Bounds on the spin states of a linear trimer of e_g ions with three electrons

The cluster has six orbitals and three electrons, with model parameters in eV:
- ions A and C: orbitals z² and x²−y² at ε = 0, with z² raised by 0.3; U = 2, J = 0.3
- ion B: orbitals z² and x²−y² at ε = −2, with z² raised by 0.3; U = 2, J = 0.3
Each atom has Σ εᵢnᵢ + U Σ nᵢ↑nᵢ↓, plus Kanamori's (U − 5J/2)nᵢnⱼ − 2J Sᵢ·Sⱼ + J(c†ᵢ↑c†ᵢ↓cⱼ↓cⱼ↑ + h.c.) for each pair of its orbitals. The hopping −t Σσ (c†ᵢσ cⱼσ + h.c.) has t = 0.6 for A(z²)–B(z²) and B(z²)–C(z²); t = 0.15 for A(x²−y²)–B(x²−y²) and B(x²−y²)–C(x²−y²).

E(S) is this finite model's lowest energy with total spin S, measured from −2.6 eV, the rounded minimum without hopping. Which spin is lowest, and how much of the Hilbert space does a proof need?

Bounds are rounded outwards (lower ones down, upper ones up). Unless stated otherwise, differences and percentages come from the printed numbers.

Write n(s) for an atom with n electrons and spin s. The atomic multiplets used below are
- A and C: 0(0) at 0; 1(1/2) at 0 and 0.3; 2(1) at 1.4; 2(0) at 1.876 and 2.724
- B: 1(1/2) at −2 and −1.7; 2(1) at −2.6; 2(0) at −2.124, −2 and −1.276; 3(1/2) at −0.9

Sort the states of spin S into classes by the multiplet on each atom, merging classes that differ by a symmetry of the bond pattern. If a state's parts have lengths xₖ, then ⟨H⟩ ≥ Σ fₖxₖ² − 2Σ τₖₗxₖxₗ, where fₖ is class k's atomic energy and τₖₗ, for l < k, is the norm of the hopping between two classes. So this comparison matrix's lowest eigenvalue bounds E(S) from below. H also conserves the parity of the electron count in each of {A(z²), B(z²), C(z²)} and {A(x²−y²), B(x²−y²), C(x²−y²)}, so each parity sector can have its own matrix, and E(S) is at least the least of their bounds. Numerically a lowest state lies in (even, odd) for S = 1/2 and (odd, even) for S = 3/2. There the matrix has 17 classes for S = 1/2 and six classes for S = 3/2, of which the table lists the main ones.

class | A B C | f | τ to earlier rows, S = 1/2 | τ to earlier rows, S = 3/2 | x² at the bound, S = 1/2 | true weight
1 | 1(1/2) 2(1) 0(0) | 0 | no such state | – | – | –
2 | 1(1/2) 2(1) 0(0) | 0.3 | – | no such state | 0.493 | 0.567
3 | 1(1/2) 2(0) 0(0) | 0.476 | – | no such state | 0.012 | 0.007
4 | 1(1/2) 1(1/2) 1(1/2) | −1.7 + 2.6 = 0.9 | no such state | 0.212 to 1 | – | –
5 | 1(1/2) 1(1/2) 1(1/2) | 0.3 − 2 + 2.6 = 0.9 | no such state | 0.600 to 1 | – | –
6 | 1(1/2) 2(0) 0(0) | 0.9 | – | no such state | 0.119 | 0.078
7 | 1(1/2) 1(1/2) 1(1/2) | 0.3 − 2 + 0.3 + 2.6 = 1.2 | 0.735 to 2, 0.735 to 6 | no such state | 0.141 | 0.117
8 | 1(1/2) 1(1/2) 1(1/2) | 0.3 − 1.7 + 2.6 = 1.2 | 0.150 to 2, 0.325 to 3, 0.150 to 6 | no such state | 0.032 | 0.021
9 | 1(1/2) 2(0) 0(0) | 1.324 | 0.784 to 8 | no such state | 0.019 | 0.015
10 | 0(0) 3(1/2) 0(0) | 1.7 | 1.04 to 2, 0.0812 to 3, 0.600 to 6, 0.196 to 9 | no such state | 0.141 | 0.156
11 | 2(1) 1(1/2) 0(0) | 2 | no such state | 0.600 to 1 | – | –
12 | 2(1) 1(1/2) 0(0) | 2.3 | 0.0750 to 2, 0.281 to 3, 0.130 to 6, 0.679 to 9 | no such state | 0.006 | 0.006
13 | 2(0) 1(1/2) 0(0) | 2.476 | 0.281 to 2, 0.128 to 3, 0.162 to 6, 0.0530 to 9 | no such state | 0.007 | 0.006
14 | 2(0) 1(1/2) 0(0) | 3.324 | 0.679 to 2, 0.0530 to 3, 0.392 to 6, 0.0220 to 9 | no such state | 0.022 | 0.023
the rest | … | … | … | … | 0.008 | 0.004

With their entries unrounded, the whole matrices' lowest eigenvalues are at least −0.885 and −0.459. Next, keep all states below a cut in f. Alone they give an upper bound. Keeping their coupling to the rest, whose own block is replaced by floors from its comparison matrix, gives a lower bound. For S = 1/2 the cuts keep 20, 46 and 66 of 70 states. The last row is a verified diagonalization, and the others took 0.1 s in all.

method | E(1/2) | E(3/2)
classes by charge alone | ≥ −1.422 | ≥ −0.778
classes by multiplet | ≥ −0.885 | ≥ −0.459
classes by multiplet and parity | ≥ −0.885 | ≥ −0.459
cut at 1 eV | [−0.885, −0.327] | [−0.459, −0.329]
cut at 3 eV | [−0.787, −0.677] | [−0.459, −0.447]
cut at 6 eV | [−0.787, −0.785] | [−0.459, −0.458]
all states | [−0.7862, −0.7861] | [−0.4587, −0.4586]

For S = 1/2 the multiplet bound in the sector shown misses the last row's upper end by 0.0989 eV, or 13% of |E(1/2)|, which measures the gain from hopping. Making the true state's couplings between classes all negative accounts for 10% of the unrounded slack; that part is interference around loops of classes. The ground state is a doublet, and the quartet is 327.4 to 327.6 meV higher. Given its upper bound, the rows down to classes by charge alone already exclude the other spin shown.

With every hopping scaled, the bound by multiplet and parity and a numerical eigenvector give these brackets.

factor | E(1/2) | E(3/2) | width/|E(1/2)|
0.25 | [−0.0420, −0.0396] | [−0.03813, −0.03812] | 6.1%
0.5 | [−0.180, −0.150] | [−0.14077, −0.14076] | 20%
1.5 | [−1.794, −1.619] | [−0.85002, −0.85001] | 11%
2 | [−2.742, −2.490] | [−1.27768, −1.27767] | 10%